Freezing one spin at a time: a lower bound for a seven-site cluster with 10 bonds in the Hubbard model

The seven sites have one orbital each, and the 10 bonds are 1–2–3–4–5–6, 1–7, 2–4, 2–7, 4–6 and 4–7. The Hamiltonian is H = −t Σ hᵢⱼ + U Σ nᵢ↑nᵢ↓, where hᵢⱼ = Σσ (c†ᵢσ cⱼσ + h.c.) hops along a bond. Here t = −1 and U = 8, so energies are in units of |t|.

We bound E₀, the lowest energy of this finite lattice model with six electrons, from below using only 7×7 matrices.

Bounds are rounded outwards (lower ones down, upper ones up), unless marked “about”. Gaps and percentages come from the printed numbers.

The one-electron levels are −1.933, −1.478, −1, −0.699, 0.417, 1.509 and 3.184, so six free electrons close a shell below a gap of 0.301. Minimizing the one-body part and the interaction separately gives about −8.82. From above, the best determinant found, which breaks spin symmetry with |n↑ − n↓| up to 0.94, gives −3.594 and a Lanczos vector of spin 1 over 1225 determinants gives E₀ ≤ −4.265, a correlation energy of 0.671.

Every multiplet has a state with three electrons of each spin. Write H = H↑ + H↓, where H↑ has the up spins' one-body terms and half of the interaction. The down electrons don't move in H↑ (a Falicov–Kimball model), so its minimum is found by freezing them on three sites, raising those by 4, and filling the lowest three levels. H↓ has the same minimum. There are 35 patterns, in 25 symmetry classes, and all were bounded in interval arithmetic in <0.01 s. These are the lowest eight and the highest two. A bond is cut if just one of its ends holds a frozen electron.

frozen on | equivalent patterns | bonds cut | moving electrons there | energy ≥
{3, 5, 6} | 1 | 4 | 0.10 | −3.0803
{1, 5, 6} | 1 | 4 | 0.08 | −3.0022
{1, 3, 7} | 1 | 5 | 0.15 | −2.9390
{1, 3, 5} | 2 | 6 | 0.13 | −2.7948
{1, 5, 7} | 2 | 5 | 0.13 | −2.7557
{1, 2, 3} | 1 | 4 | 0.10 | −2.7149
{2, 3, 7} | 1 | 5 | 0.11 | −2.6915
{5, 6, 7} | 1 | 5 | 0.11 | −2.6834
{3, 4, 7} | 1 | 6 | 0.15 | −1.8751
{2, 3, 4} | 1 | 5 | 0.19 | −1.8743

With {3, 5, 6} frozen, the filled levels are −1.674, −1.114 and −0.292, and the next is 2.079. Before rounding, the filled levels add up to the table's first energy, so E₀ ≥ 2×(−3.0803) = −6.1606. That closes 58% of the distance from −8.82 to the upper bound and leaves 283% of the correlation energy.

Nothing yet makes the frozen and the moving electrons share one density, as the two spins do at Sᶻ = 0 in any multiplet. Adding Σ wᵢ(nᵢ↑ − nᵢ↓) to H↑ and subtracting it from H↓ leaves H unchanged, and keeps the halves mirror images. A moving electron now pays wᵢ and a frozen one −wᵢ. The table gives mean densities per spin and site for the pattern above, each rounded on its own, and tuned values of w, with w₁ = 0.

equivalent sites | frozen | moving | trial state | w
1 | 0 | 0.74 | 0.44 | 0
2 | 0 | 0.70 | 0.42 | 0.15
3 | 1 | 0.05 | 0.43 | −0.04
4 | 0 | 0.82 | 0.41 | 0.32
5, 6 | 1 | 0.02 | 0.44 | 0.06
7 | 0 | 0.65 | 0.42 | 0.19

lowest patterns now | bonds cut | filled levels' sum ≥ | Σw over the pattern | energy ≥
{4, 5, 6} | 3 | −2.2473 | 0.44 | −2.6873
{1, 2, 7} | 3 | −2.3472 | 0.34 | −2.6872
{3, 4, 5} | 5 | −2.3470 | 0.34 | −2.6870
{2, 3, 7} | 5 | −2.3844 | 0.3 | −2.6844
{1, 5, 6} | 4 | −2.5627 | 0.12 | −2.6827
{5, 6, 7} | 5 | −2.3672 | 0.31 | −2.6772

So E₀ ≥ 2×(−2.6873) = −5.3746, and the gap shrinks by 41%, to 165% of the correlation energy. For other U and electron numbers N the same steps give:

U | N | a lowest pattern at w = 0 | bonds cut | E₀ ≥ | with tuned w | E₀ ≤ (determinant)
−4 | 6 | {2, 4, 5} | 7 | −17.105 | −16.679 | −15.681
0.5 | 6 | {1, 3, 7} | 5 | −8.453 | −8.168 | −8.112
2 | 6 | {1, 3, 7} | 5 | −7.579 | −6.977 | −6.320
4 | 6 | {1, 3, 7} | 5 | −6.780 | −6.086 | −4.660
16 | 6 | {3, 5, 6} | 4 | −5.712 | −4.930 | −3.253
8 | 2 | {2} | 4 | −3.845 | −3.481 | −3.411
8 | 4 | {5, 6} | 2 | −6.431 | −5.679 | −5.110
8 | 8 | {3, 4, 5, 7} | 6 | 2.261 | 2.452 | 4.183
8 | 10 | {2, 4, 5, 6, 7} | 4 | 15.933 | 16.642 | 18.416
8 | 12 | {1, 2, 3, 4, 5, 7} | 2 | 33.835 | 34.348 | 34.922